H₂⁺ at a bond length of 2 in a spheroidal cavity and in an electric field: a moment bootstrap for the energy, and which identities to add

An electron moves around two fixed nuclei on the z axis: A, of charge 1, at z = −1, and B, of charge 1, at z = 1. Its distances are a from A and b from B. An electric field of 0.3 is parallel to z. A hard wall confines it to a + b ≤ 8. E is the ground-state energy. In atomic units, without the constant Coulomb energy between A and B,
  H = −∇²/2 + V, with V = −1/a − 1/b + 3z/10.
A large variational calculation gives E ≈ −1.266318 (computed). The task is to prove a lower bound without a basis set.

The configurations are |a − b| ≤ 2 ≤ a + b ≤ 8. Let c = (a² + b² − 4)/(2ab), the cosine of the angle between the directions to A and B. Also z = (a² − b²)/4. The lowest state is unique and has no nodes, so it is a function of a and b. With Δ = ∇²,
  |∇a|² = 1, |∇b|² = 1, ∇a·∇b = c, Δa = 2/a, Δb = 2/b.

Let ψ be the lowest state, ⟨X⟩ the mean of X with weight |ψ|², and g = ∇ ln ψ. For any function f, ⟨f(H − E)⟩ = 0, which after integrating by parts reads
  ⟨f|g|²/2 + f(V − E) − Δf/4⟩ = 0.
For any vector field Y, integrating by parts gives
  ⟨Y·g + div Y/2⟩ = 0,
where div(h∇v) = ∇h·∇v + hΔv. Here Y and ∇f must stay bounded near the charges, have no jumps, and grow at most like a power, so that no boundary term is left. The bootstrap keeps a few of these identities, forgets that they come from a wave function, and allows any probability distribution of the configuration and of g that satisfies them. The bound is the lowest energy of any allowed distribution. An identity that this distribution already satisfies can't improve it alone. One that it violates may not either, if other distributions tie with it. To prove a bound, add the identities with multipliers, so that f and Y become sums. Completing the square in g gives
  ⟨f(V − E) − Δf/4 + div Y/2 − |Y|²/(2f)⟩ ≤ 0, provided that f ≥ 0.
So if the function in these brackets is nowhere negative with E₀ in place of E, then (E − E₀)⟨f⟩ ≥ 0, and E ≥ E₀. “Proved” means that this was verified rigorously for all configurations by Bernstein subdivision. Proved bounds are rounded down, and the gaps and their percentages come from the bounds and E as printed. Limits are for ε → 0⁺, and a vanishing probability can still add to a mean that is large there. The distributions are rounded, so they meet even the kept identities only to within about 3% of their terms.

Each round scans a list of 28 simple identities for single additions, taking each f with its matching Y. It also looks for groups, by adding all the identities up to some degree and, if they gain, dropping the least useful in turn. It sets aside additions that gain too little, are numerically doubtful, or would bring more than 6 new identities or 17 in all. Of the rest it keeps the one with the largest estimate of ln(old gap/new gap)/(n + 1), even if another has a better bound. Here n is the number of identities added, and the gap is to the computed E. Any other additions shown are picked afterwards, and only if their bounds are worse and don't nearly tie. The tests on the distributions also come afterwards, and play no part in the choice.

Start with (1), (2) and (3):
  (1) f = 1: ⟨|g|²⟩/2 − ⟨1/a⟩ − ⟨1/b⟩ + 3⟨z⟩/10 − E = 0.
  (2) Y = ∇a: ⟨∇a·g⟩ + ⟨1/a⟩ = 0.
  (3) Y = ∇b: ⟨∇b·g⟩ + ⟨1/b⟩ = 0.
With f = 1 and Y = ∇a + ∇b, E ≥ −3.2 is proved, which leaves a gap of 1.9 to the computed E.
The allowed distribution with the lowest energy is about this one (computed), which no wave function has:
  probability 1 at a = 3, b = 5 (at the wall, on the axis, on the side of A), with g = −∇a − ∇b
  probability 1.8ε at a = 2 + ε, b = ε (at B), with g = −∇a − ∇b
  probability 1.7ε at a = ε, b = 2 + ε (at A), with g = −∇a − ∇b

Round 1. Some of the candidate identities, tested on this distribution with E = −3.2:
  (4) Y = a²∇b: ⟨a²∇b·g⟩ + ⟨a²/b⟩ + ⟨ac⟩ = 0.
    Here the left side is −18.0 + 9.0 + 3.0 ≈ −6.0.
  (5) Y = b∇b: ⟨b∇b·g⟩ + 3/2 = 0.
    Here the left side is −10.0 + 1.5 ≈ −8.5.
  (6) Y = ab∇a: ⟨ab∇a·g⟩ + 3⟨b⟩/2 + ⟨ac⟩/2 = 0.
    Here the left side is −30.0 + 7.5 + 1.5 ≈ −21.0.
  (7) Y = b²∇b: ⟨b²∇b·g⟩ + 2⟨b⟩ = 0.
    Here the left side is −50.0 + 10.0 ≈ −40.0.
Adding identities to those kept so far would give (computed):
  (4): E ≥ −2.99
  (5): E ≥ −1.77
  (6): E ≥ −2.56
  (7): E ≥ −1.96
Keep (5). With f = 1 and Y = ∇a + (1.13 − 0.36b)∇b, E ≥ −1.78 is proved, which leaves a gap of 0.51.
The allowed distribution with the lowest energy is about this one (computed), which no wave function has:
  probability 0.85 at a = 3, b = 5 (at the wall, on the axis, on the side of A), with g = −∇a + 0.67∇b
  probability 0.15 at a = 2.37, b = 0.37 (on the axis, on the side of B), with g = −∇a − 0.997∇b
  probability 0.23ε at a = ε, b = 2 + ε (at A), with g = −∇a − 0.41∇b

Round 2. Some of the candidate identities, tested on this distribution with E = −1.78:
  (8) Y = b²∇a: ⟨b²∇a·g⟩ + ⟨b²/a⟩ + ⟨bc⟩ = 0.
    Here the left side is −7.05 + 8.01 + 4.31 ≈ 5.27.
  (9) Y = b∇a: ⟨b∇a·g⟩ + ⟨b/a⟩ + ⟨c⟩/2 = 0.
    Here the left side is −1.51 + 1.90 + 0.50 ≈ 0.89.
  (10) Y = a²∇a: ⟨a²∇a·g⟩ + 2⟨a⟩ = 0.
    Here the left side is −4.21 + 5.81 ≈ 1.60.
Adding identities to those kept so far would give (computed):
  (8): E ≥ −1.51
  (9): E ≥ −1.56
  (10): no gain (meaning under about 1% of what is left to gain)
Keep (8). With f = 1 and Y = (0.78 + 0.06b²)∇a + (1.33 − 0.6b)∇b, E ≥ −1.51 is proved, which leaves a gap of 0.24.
The allowed distribution with the lowest energy is about this one (computed), which no wave function has:
  probability 0.43 at a = 0.54, b = 2 (on the side of A), with g = −1.02∇a − 0.13∇b
  probability 0.42 at a = 3.115, b = 4.885 (at the wall, on the side of A), with g = −2.21∇a + 1.6∇b
  probability 0.15 at a = 2.47, b = 0.47 (on the axis, on the side of B), with g = −0.793∇a − 1.05∇b

Round 3. Some of the candidate identities, tested on this distribution with E = −1.51:
  (11) f = b: ⟨b|g|²⟩/2 − ⟨1/b⟩/2 − 1 − ⟨b/a⟩ + 3⟨bz⟩/10 − E⟨b⟩ = 0.
    Here the left side is 1.18 − 0.31 − 1.00 − 2.28 − 2.39 + 4.50 ≈ −0.30.
  (12) f = a: ⟨a|g|²⟩/2 − ⟨1/a⟩/2 − 1 − ⟨a/b⟩ + 3⟨az⟩/10 − E⟨a⟩ = 0.
    Here the left side is 1.13 − 0.50 − 1.00 − 1.17 − 1.29 + 2.89 ≈ 0.06.
  (13) Y = a∇a: ⟨a∇a·g⟩ + 3/2 = 0.
    Here the left side is −1.78 + 1.50 ≈ −0.28.
  (7) as above.
    Here the left side is −6.00 + 5.96 ≈ −0.04.
  (14) f = ab: ⟨ab|g|²⟩/2 − ⟨a/b⟩/2 − ⟨b/a⟩/2 − ⟨a⟩ − ⟨b⟩ − ⟨c⟩/2 + 3⟨abz⟩/10 − E⟨ab⟩ = 0.
    Here the left side is 2.4 − 0.6 − 1.1 − 1.9 − 3.0 − 0.3 − 6.8 + 10.6 ≈ −0.7.
  (6) as above.
    Here the left side is −4.99 + 4.47 + 0.84 ≈ 0.32.
  (15) Y = a∇b: ⟨a∇b·g⟩ + ⟨a/b⟩ + ⟨c⟩/2 = 0.
    Here the left side is −1.46 + 1.17 + 0.31 ≈ 0.02.
Adding identities to those kept so far would give (computed):
  (6), (7), (11), (12), (13) and (14): E ≥ −1.387
  (15): no gain
  (13): E ≥ −1.505
  (12), (13) and (15): E ≥ −1.496
Keep (6), (7), (11), (12), (13) and (14). Leaving one of them out would give, for example (computed):
  (6), (7), (11), (12) and (13) alone: E ≥ −1.400
  (7), (11), (12), (13) and (14) alone: E ≥ −1.430
With f = 1 − 0.21a − 0.148b + 0.04ab and Y = (0.747 − 0.22a + 0.07ab − 0.027b²)∇a + (0.585 − 0.421b + 0.05b²)∇b, E ≥ −1.391 is proved, which leaves a gap of 0.12.
The allowed distribution with the lowest energy is about this one (computed), which no wave function has:
  probability 0.744 at a = 0.94, b = 2.35 (on the side of A), with g = −∇a + 0.24∇b
  probability 0.19 at a = 3.06, b = 4.94 (at the wall, on the side of A), with g = −2.05∇a + 1.19∇b
  probability 0.034 at a = 2.26, b = 0.26 (on the axis, on the side of B), with g = −0.566∇a − 0.938∇b
  probability 0.025 at a = 5, b = 3 (at the wall, on the axis, on the side of B), with g = −4.28∇a + 2.15∇b
  probability 0.007 at a = 3, b = 5 (at the wall, on the axis, on the side of A), with g = −2.01∇a + 1.17∇b
  probability 0.046ε at a = ε, b = 2 + ε (at A), with g = −0.908∇a + 0.081∇b

Round 4. Some of the candidate identities, tested on this distribution with E = −1.391:
  (15) as above.
    Here the left side is −1.09 + 0.76 + 0.33 ≈ 0.00.
  (16) Y = ab²∇a: ⟨ab²∇a·g⟩ + 3⟨b²⟩/2 + ⟨abc⟩ = 0.
    Here the left side is −18.7 + 13.7 + 4.2 ≈ −0.8.
  (17) f = ab²: ⟨ab²|g|²⟩/2 − 3⟨a⟩/2 − ⟨b²/a⟩/2 − ⟨ab⟩ − ⟨b²⟩ − ⟨bc⟩ + 3⟨ab²z⟩/10 − E⟨ab²⟩ = 0.
    Here the left side is 10.1 − 2.3 − 3.1 − 5.0 − 9.1 − 2.0 − 16.6 + 27.4 ≈ −0.6.
  (18) Y = ab²∇b: ⟨ab²∇b·g⟩ + 2⟨ab⟩ + ⟨b²c⟩/2 = 0.
    Here the left side is −15.8 + 10.0 + 3.6 ≈ −2.2.
  (19) Y = ab∇b: ⟨ab∇b·g⟩ + 3⟨a⟩/2 + ⟨bc⟩/2 = 0.
    Here the left side is −3.80 + 2.26 + 1.00 ≈ −0.54.
  (10) as above.
    Here the left side is −3.78 + 3.01 ≈ −0.77.
Adding identities to those kept so far would give (computed):
  (15): no gain
  (16): no gain
  (16), (17) and (18): E ≥ −1.375
  (15), (18) and (19): E ≥ −1.337
  (10): E ≥ −1.373
Keep (15), (18) and (19). Leaving one of them out would give, for example (computed):
  (15) and (19) alone: E ≥ −1.368
  (15) and (18) alone: E ≥ −1.378
With f = 1 − 0.097a − 0.07b + 0.009ab and Y = (0.949 − 0.2a + 0.1ab − 0.032b²)∇a + (0.151 + 0.34a − 0.106b − 0.22ab − 0.008b² + 0.03ab²)∇b, E ≥ −1.341 is proved, which leaves a gap of 0.075.
One more round was tried, but did not end in a better proved bound.

With 14 identities, the gap is 3.9% of the first one.